Stability against breakup of d d μ⁻ μ⁻

Four point charges move in continuous three-dimensional space, with H = Σ pᵢ²/2mᵢ + Σᵢ<ⱼ qᵢqⱼ/rᵢⱼ and ħ = 1. Particles 1 to 4 are d, d, μ⁻, μ⁻, with charges +1, +1, −1, −1 and masses 17.75, 17.75, 1, 1 in muon masses, so that energies are in muonic hartree. Only Coulomb forces act, and nothing decays. E is the bottom of the spectrum, at zero total momentum, with identical particles symmetric in space. Labels such as 13 name groups of particles. Is there a bound state, and by how much?

All bounds are rounded outwards (lower ones down, upper ones up), with T and the required −V rounded up. Percentages come from the printed numbers and, except the first trial function's, are rounded down.

By the HVZ theorem the continuum starts at the lowest breakup into two fragments. A trial energy proves binding only against lower bounds on those. A fragment with no attraction counts as 0, and a pair with attraction −g/r and ν = 1/mᵢ + 1/mⱼ has −g²/(2ν). Triples are bounded below by a verified local energy (Barta) or by their pairs. Upper bounds come from Gaussians or from their own breakups. Rounded outwards:
13 (d μ⁻), 14, 23, 24: g = 1, ν = 1/17.75 + 1, energy [−0.47334, −0.47333]
123 (d d μ⁻), 124: [−0.53233, −0.53110], at least 12% below its pair 13
134 (d μ⁻ μ⁻), 234: [−0.50065, −0.49809], at least 5.2% below its pair 13

The breakups, up to symmetry, are:
fragments | their charges | energy
13 + 24 | 0, 0 | [−0.94668, −0.94666]
123 + 4 | +1, −1 | [−0.53233, −0.53110]
134 + 2 | −1, +1 | [−0.50065, −0.49809]
12 + 34 | +2, −2 | 0
The lowest is 13 + 24.

A first trial function is exp(−Σ aᵢⱼrᵢⱼ²), with a₁₃ = a₁₄ = a₂₃ = a₂₄ = 0.11 and the rest zero. Its kinetic energy is (3/2)Σaν ≈ (3/2)(4 × 0.11 × 1.056) ≈ 0.697. Each ⟨1/r⟩ is √(8/(πΩ)), where Ω is the pair's resistance in a network of conductances aᵢⱼ: Ω₁₂ = 9.091, Ω₁₃ = Ω₁₄ = Ω₂₃ = Ω₂₄ = 6.818, Ω₃₄ = 9.091. The potential energy is 0.5293 − 4 × 0.6111 + 0.5293 ≈ −1.386. The total, about −0.689, is 27% short of −0.94668.

Sums of such Gaussians, symmetrized and with every aᵢⱼ locally optimized as a random search adds terms, under a growing cap on their widths, give in ball arithmetic the upper bounds U. Margins are relative, and rounded down.
Gaussians | U | margin below −0.94668 | seconds
1 | −0.892 | −5.78% | 0.03
3 | −0.999 | 5.52% | 0.1
8 | −1.029 | 8.69% | 0.4
20 | −1.03563 | 9.39% | 1.2
60 | −1.03655 | 9.49% | 3.0
200 | −1.03659 | 9.49% | 16

U first passes −0.94668 with three Gaussians. The system is bound, by at least 0.0899. A separate comparison with the clamped-nuclei curve of H₂ gives E ≥ −1.0791, so the binding energy is at most 0.133.

In the last trial state (⟨1/r⟩ is rounded so as to raise the energy, and ⟨r⟩ is uncertified):
pairs | qᵢqⱼ | ⟨1/r⟩ | ⟨r⟩ | ⟨r⟩ of the pair alone
12 | +1 | 0.56279 | 2.00 | –
13, 14, 23, 24 | −1 | 0.78217 | 1.89 | 1.58
34 | +1 | 0.49271 | 2.61 | –
Its potential energy is thus V ≤ −2.0731, and its kinetic energy is found to be T ≤ 0.73410/m₁ + 0.73410/m₂ + 0.47695/m₃ + 0.47695/m₄. For other masses the same state, best dilated, gives E ≤ −V²/(4T). That proves binding if it's below each breakup whose fragments don't have opposite charges, since a 1/r tail binds any that do. For example:
change | T | E ≤ | those breakups ≥ | verdict
m₁ × 0.8 | 1.0470 | −1.0262 | −0.9405 (13 + 24) | bound
m₁ × 1.25 | 1.0284 | −1.0447 | −0.9518 (13 + 24) | bound
m₃ × 0.8 | 1.1559 | −0.9295 | −0.8561 (13 + 24) | bound
m₃ × 1.25 | 0.94123 | −1.1415 | −1.0573 (13 + 24) | bound
m₁ and m₂ × 0.8 | 1.0573 | −1.0162 | −0.9343 (13 + 24) | bound
m₁ and m₂ × 1.25 | 1.0201 | −1.0532 | −0.9569 (13 + 24) | bound
m₃ and m₄ × 0.8 | 1.2751 | −0.8426 | −0.7655 (13 + 24) | bound
m₃ and m₄ × 1.25 | 0.84584 | −1.2702 | −1.1678 (13 + 24) | bound
At the original masses it's enough that −V ≥ 1.9814 > √(4 × 1.0367 × 0.94668). The repulsions add up to at most 1.056 and can only raise thresholds, so they could all be 8.6% stronger.

Suppose that only one level of the trial state's symmetry lay below ρ = −0.94668, which isn't proved. With the state's variance of 0.00528 and ρ − U ≥ 0.0899, Temple's inequality would give E ≥ −1.03659762 − 0.00528/0.0899 ≥ −1.0954, no better than −1.0791. A further calculation, which weights the residual by the inverse kinetic energy (Lehmann and Goerisch), would give −1.0366204. Without the hypothesis, this shows only that some level lies between that value and ρ.